Casimir bounds for V₆Cr₄ as a 10-site fragment of the kagome lattice

Sites 1, 2, 6, 8 are Cr³⁺ (s = 3/2); sites 3, 4, 5, 7, 9, 10 are V⁴⁺ (s = 1/2). H = Σ J Sᵢ·Sⱼ over 13 bonds (model values, cm⁻¹):
J = 20 on 1–2, 3–7, 4–5, 6–8, 9–10
J = 10 on 2–4, 2–5, 3–6, 5–6, 5–8, 6–7, 8–9, 8–10
Bound E₀, the lowest of its 16,384 energies, by splitting H into solvable pieces.

Bounds are rounded outwards (lower ones down, upper ones up). Gaps come from the printed bounds.

If H is a sum of pieces, E₀ is at least the sum of their lowest eigenvalues. S(A) sums the spins on the sites A, so S(A)² = Σ s(s+1) + 2Σ Sᵢ·Sⱼ. Two such spins of sizes a and b, coupled to c (written a ⊗ b → c), have S(A)·S(B) = [c(c+1) − a(a+1) − b(b+1)]/2. Images are under the 8 symmetries generated by (9 10), (3 7) and (3 9)(6 8)(7 10).

Minimizing each bond, E₀ ≥ −2×20×(3/2)×(3/2 + 1) − 8×10×(1/2)×(3/2 + 1) − 3×20×(1/2)×(1/2 + 1) = −295. That would need S₅·S(2,4,6,8) = −3×1.25 − 0.75 = −4.5, below its minimum −3.

A star is a site with some of its neighbours. A linear program shares the couplings among stars:
  10 S₆·S(3,5,7,8) ≥ −10×(3/2)×(3 + 1) = −60; likewise S₈·S(5,6,9,10)
  10 S₄·S(2,5) ≥ −10×(1/2)×(2 + 1) = −15
  10 S₅·S(2,4) ≥ −10×(1/2)×(2 + 1) = −15
  20 S₁·S₂ ≥ −20×(3/2)×(3/2 + 1) = −75
  20 S₃·S₇ ≥ −20×(1/2)×(1/2 + 1) = −15; likewise S₉·S₁₀
Pairs in several pieces get their full J: 2×10 = 20 on 4–5, 6–8 (and pairs equivalent by symmetry). So E₀ ≥ −2×60 − 15 − 15 − 75 − 2×15 = −255. No weights do better: ⟨Sᵢ·Sⱼ⟩ = −3.75 on 1–2, 6–8; −0.75 on 2–4, 2–5, 3–6, 3–7, 4–5, 5–6, 5–8, 6–7, 8–9, 8–10, 9–10 obeys all such inequalities at this energy. But it makes S(5,6,8)² = 8.25 + 2×(−2×0.75 − 3.75) = −2.25, below its minimum 0.75.

Adding triangles:
  10 S₃·S(6,7) ≥ −10×(1/2)×(2 + 1) = −15; likewise S₇·S(3,6), S₉·S(8,10) and S₁₀·S(8,9)
  10 S₄·S(2,5) ≥ −10×(1/2)×(2 + 1) = −15
  10 S₅·S(2,4) ≥ −10×(1/2)×(2 + 1) = −15
  5 S(5,6,8)² ≥ 5×(1/2)×(3/2) = 3.75
  20 S₁·S₂ ≥ −20×(3/2)×(3/2 + 1) = −75
  10 S₆·S₈ ≥ −10×(3/2)×(3/2 + 1) = −37.5
Pairs in several pieces get their full J: 2×10 = 20 on 3–7, 4–5, 6–8 (and pairs equivalent by symmetry). Subtract the squares' s(s+1) terms, 5×0.75 + 10×3.75 = 41.25. So E₀ ≥ −4×15 − 15 − 15 + 3.75 − 75 − 37.5 − 41.25 = −240.

S(A)², S(B)² and S(A)·S(B) commute, so mixed pieces are solvable too, bonded or not:
  5 S₂·S(1,4,5) + 1.5 S(1,4,5)² is least at 3/2 ⊗ 5/2 → 1: 5×(−5.25) + 1.5×8.75 = −13.125
  5 S₆·S(3,7,8) + 1.5 S(3,7,8)² is least at 3/2 ⊗ 5/2 → 1: 5×(−5.25) + 1.5×8.75 = −13.125 [2 images]
  −3 S₁·S(4,5) + 2.25 S(4,5)² is least at 3/2 ⊗ 1 → 5/2: −3×1.5 + 2.25×2 = 0
  5 S₂·S(4,5) + 6.25 S(4,5)² is least at 3/2 ⊗ 1 → 1/2: 5×(−2.5) + 6.25×2 = 0
  5 S(5,6,8)² ≥ 5×(1/2)×(3/2) = 3.75
  5 S₆·S(3,7) + 6.25 S(3,7)² is least at 3/2 ⊗ 1 → 1/2: 5×(−2.5) + 6.25×2 = 0 [2 images]
  −3 S₆·S(9,10) + 2.25 S(9,10)² is least at 3/2 ⊗ 1 → 5/2: −3×1.5 + 2.25×2 = 0 [2 images]
  15 S₁·S₂ ≥ −15×(3/2)×(3/2 + 1) = −56.25
Pairs in several pieces get their full J: 15 + 5 = 20 on 1–2; 3 − 3 = 0 on 1–4, 1–5, 3–8; 2×5 = 10 on 2–4, 2–5, 3–6; 12.5 + 4.5 + 3 = 20 on 3–7, 4–5; 10 + 2×5 = 20 on 6–8 (and pairs equivalent by symmetry). Subtract the squares' s(s+1) terms, 14.5×3.75 + 65×0.75 = 103.125. So E₀ ≥ −13.125 − 2×13.125 + 3.75 − 56.25 − 103.125 = −195.

Any state's mean energy bounds E₀ from above. A collinear state with 2, 3, 7, 8 down frustrates 3–7, 4–5, 5–6, 9–10 and gives −2×45 − 7×7.5 + 3×5 + 7.5 = −120. In a coupled state Sᵢ acts as gᵢS(A) (projection theorem), with g = 1 at first. Joining A to B adds the energy K times the product S(A)·S(B), where K = Σ J gᵢgⱼ over the bonds between them:
  S₄ with S₅, 1/2 ⊗ 1/2 → 0: product (0 − 0.75 − 0.75)/2 = −0.75, K = 20, energy −15.
  S₉ with S₁₀, 1/2 ⊗ 1/2 → 0: product (0 − 0.75 − 0.75)/2 = −0.75, K = 20, energy −15.
  S₁ with S₂, 3/2 ⊗ 3/2 → 0: product (0 − 3.75 − 3.75)/2 = −3.75, K = 20, energy −75.
  S₆ with S₈, 3/2 ⊗ 3/2 → 0: product (0 − 3.75 − 3.75)/2 = −3.75, K = 20, energy −75.
  S₃ with S₇, 1/2 ⊗ 1/2 → 0: product (0 − 0.75 − 0.75)/2 = −0.75, K = 20, energy −15.
So E₀ ≤ −3×15 − 2×75 = −195, with S = 0.

method | certified E₀ | relative gap to −195.00
13 bonds | ≥ −295.00 | 51%
+ 42 stars | ≥ −255.00 | 31%
+ 4 triangles | ≥ −240.00 | 23%
11 pieces as above | ≥ −195.00 | 0
SDP, ⟨O†O⟩ ≥ 0 for O linear in the spins (19 moments, <0.1 s) | ≥ −225.01 | 15%
SDP, O quadratic (232 moments, 0.1 s) | ≥ −195.0001 | <0.001%
collinear | ≤ −120.00 | 38%
coupled | ≤ −195.00 | 0

The bounds meet: E₀ = −195 cm⁻¹ exactly, and the coupled state minimizes every piece of the last split at once.